Band gap of a local-pseudopotential model of GaAs in the strained zincblende structure

The lattice is body-centred tetragonal (I4̄m2), with a = 3.93 Å and c/a = 1.48. In conventional axes, a primitive cell has Ga at (0, 0, 0), and As at (0, 1/2, 1/4). Reciprocal vectors G = (h, j, l) have integer entries with h + j + l even, and a position τ has phase G·τ = 2π(hτ₁ + jτ₂ + lτ₃).

In eV, an electron has H = 9.74 |k + G|² + V, where |G|² = h² + j² + (la/c)², with no spin–orbit coupling and no cutoff on G. V(G) is the mean of w exp(−iG·τ) over the two atoms' positions τ. The model's form factors w vanish except at these G and their images under symmetry:

G | G² | w of Ga | w of As
(1, 0, 1) | 1.457 | −2.18 | −4.08
(0, 0, 2) | 1.826 | −1.71 | −3.17
(1, 1, 0) | 2 | −1.47 | −2.8
(1, 1, 2) | 3.826 | 0.39 | −0.2
(2, 0, 0) | 4 | 0.48 | −0.06
(1, 0, 3) | 5.109 | 0.95 | 0.64
(2, 1, 1) | 5.457 | 0.94 | 0.69
(2, 0, 2) | 5.826 | 0.89 | 0.7

The lowest four bands Eₙ(k) are filled. Bound the gap Δ = min E₅(k) − max E₄(k) over the whole zone.

Bounds on V, |k| and the bands are rounded outwards (lower ones down, upper ones up), and scaled squared distances up. Unless stated otherwise, percentages and bounds on Δ come from the printed numbers.

Each species' structure factor gives the Fourier coefficients:

G | count | Σ exp(−iG·τ), Ga | Σ exp(−iG·τ), As | V(G)
(1, 0, 1) | 8 | 1 | −i | −1.09 + 2.04i
(0, 0, 2) | 2 | 1 | −1 | 0.73
(1, 1, 0) | 4 | 1 | −1 | 0.665
(1, 1, 2) | 8 | 1 | 1 | 0.095
(2, 0, 0) | 4 | 1 | 1 | 0.21
(1, 0, 3) | 8 | 1 | i | 0.475 + 0.32i
(2, 1, 1) | 16 | 1 | i | 0.47 + 0.345i
(2, 0, 2) | 8 | 1 | −1 | 0.095

With their counts, the sizes add up to about 38.9, and subdividing the cell proves V ≥ −17. Symmetry and time reversal leave 1/16 of the zone, a polyhedron with 8 corners, among them Γ = (0, 0, 0). There |k| ≤ 0.784, so beyond a cutoff H ≥ d(G) = 9.74(|G| − 0.784)² − 17. Once every d exceeds 15, the Ritz matrix minus Σ V|G⟩⟨G|V/(d − 15) over omitted waves (Schur) is a lower matrix, whose levels below 15 eV are lower bounds. Where a coarse search puts the edges, the two matrices give:

waves | next G² | least d | E₄ at Γ | E₅ at Γ
27 | 5.11 | 4 | ≤ 9.35, no lower bound | ≤ 10.48, no lower bound
61 | 8 | 24 | [8.80, 9.02] | [9.99, 10.17]
145 | 13.11 | 61 | [8.951, 8.963] | [10.1186, 10.1253]
299 | 21.11 | 124 | [8.957894, 8.957940] | [10.122411, 10.122441]

With 299 waves, the main points of the zone have these levels.

k | levels for V = 0 | lower bands, roughly | E₄ | E₅
Γ | 0, 14.19 (×8) | −3.4, 8.7, 9.0 | [8.95, 8.96] | [10.12, 10.13]
(1/2, 0, 1/2) | 3.55 (×2), 12.44 (×2), 13.29 (×4) | −2.0, 2.9, 7.8 | [8.14, 8.15] | [10.42, 10.43]
(0, 0, 1) | 4.45 (×2), 9.74 (×4) | −1.5, 2.6, 6.8 | [6.79, 6.80] | [10.76, 10.77]
(1/2, 1/2, 0) | 4.87 (×2), 9.32 (×4) | −1.3, 2.8, 6.5 | [6.53, 6.54] | [10.51, 10.52]
(1/2, 1/2, 1/2) | 5.98 (×4), 14.88 (×4) | −1.3, 3.0, 5.7 | [6.01, 6.02] | [13.48, 13.49]
about (0.728, 0, 0) | 5.17 (×3), 10.46 (×2) | −1.5, 2.9, 5.3 | [7.24, 7.25] | [11.48, 11.49]
about (0.728, 0.272, 0) | 5.89 (×4), 14.78 (×2) | −1.4, 2.9, 5.7 | [5.96, 5.97] | [13.54, 13.55]

In between, H(k) − 9.74|k|² is affine in k. So on a tetrahedron, the top Ritz value in the centre's four valence states is convex, and its corner values bound E₄ from above. For E₅, add to the lower matrix a large multiple of the projector on the centre's four lowest states. That has rank four, so the least eigenvalue μ is still at most E₅. For any point c, μ − 9.74|k − c|² is concave in k, so its least value at the corners bounds the whole cell. With rounded entries, twelve tetrahedra give E₅ ≥ 8.55, as the worst cell keeps the better bound that the same test gave on a larger cell, from which it was cut:

corners (worst 6 cells) | μ there | c | 9.74 × squared distance to c | least difference | bound kept from a larger cell
Γ, (1/2, 1/2, 0), (997/2738, 186/1369, 0), (1/4, 1/4, 1/4) | 9.64, 9.54, 11.65, 11.72 | (0.26, 0.26, 0) | 1.32, 1.13, 0.26, 0.28 | 8.32 | 8.55 on Γ, (1/2, 1/2, 0), (997/1369, 372/1369, 0), (1/2, 1/2, 1/2)
Γ, (0, 0, 1), (372/1369, 0, 1), (372/1369, 372/1369, 1) | 9.53, 10.08, 11.12, 13.42 | (0, 0, 0.44) | 0.87, 1.40, 2.12, 2.84 | 8.66 | –
Γ, (1/2, 186/1369, 1/2), (372/1369, 0, 1), (372/1369, 372/1369, 1) | 9.56, 9.89, 10.83, 13.14 | (0.19, 0.04, 0.32) | 0.83, 1.17, 2.14, 2.65 | 8.69 | –
Γ, (1/2, 186/1369, 1/2), (372/1369, 372/1369, 1), (1/2, 1/2, 1/2) | 9.59, 11.01, 11.00, 11.61 | (0.12, 0.12, 0.36) | 0.86, 1.50, 2.27, 2.91 | 8.70 | –
Γ, (1/2, 0, 1/2), (372/1369, 0, 1), (1/2, 186/1369, 1/2) | 9.60, 9.93, 10.94, 10.21 | (0.18, 0, 0.32) | 0.78, 1.15, 2.14, 1.33 | 8.78 | –
Γ, (997/1369, 0, 0), (997/1369, 372/1369, 0), (1/4, 1/4, 1/4) | 9.64, 10.78, 12.51, 10.03 | (0.28, 0, 0) | 0.77, 1.96, 2.68, 0.90 | 8.82 | –

Conversely, E₄ ≥ 8.957894 at Γ and E₅ ≤ 10.122441 there too, so Δ ≤ 1.164547. The slack is the distance to that, as a share of its size. Now bisect the worst cell repeatedly, each half keeping its parent's bound if that is better. Here the corner values and distances aren't rounded.

tetrahedra | max E₄ ≤ | min E₅ ≥ | Δ ≥ | slack | time
5 + 5 | 15.59 | 5.97 | −9.62 | 926% | 0.7 s
12 + 12 | 12.38 | 8.55 | −3.83 | 429% | 2.2 s
50 + 50 | 9.88 | 9.70 | −0.18 | 115% | 10 s
200 + 200 | 9.033 | 10.103 | 1.070 | 8.1% | 43 s
600 + 600 | 8.9593 | 10.1224 | 1.1631 | 0.12% | 130 s

So 1.1631 ≤ Δ ≤ 1.164547 eV in this model. Before rounding, the cutoff's uncertainty in the two levels behind the upper bound makes up 5.3% of this interval. Discarding the cells whose bounds rule them out puts the maximum within 0.12 of Γ and the minimum within 0.00077 of Γ, up to symmetry. The direct gap at Γ is at most 10.122441 − 8.957894 = 1.164547, and so within 0.001447 of Δ.

Measured from E₄ at Γ, band 5 at three of these points depends on the six shells with the largest sums of |V(G)|² as follows.

w set to 0 at | Γ | (1/2, 0, 1/2) | (1/2, 1/2, 0)
no shell | [1.16, 1.18] | [1.46, 1.48] | [1.55, 1.57]
G² = 1.457 | [0.32, 0.33] | [−0.71, −0.70] | [−4.03, −4.02]
G² = 1.826 | [0.91, 0.92] | [0.95, 0.96] | [0.93, 0.94]
G² = 2 | [1.25, 1.26] | [1.12, 1.13] | [1.14, 1.15]
G² = 4 | [0.85, 0.86] | [1.28, 1.29] | [1.50, 1.51]
G² = 5.109 | [0.18, 0.19] | [0.58, 0.59] | [0.83, 0.84]
G² = 5.457 | [0.00, 0.01] | [−0.03, −0.02] | [0.53, 0.54]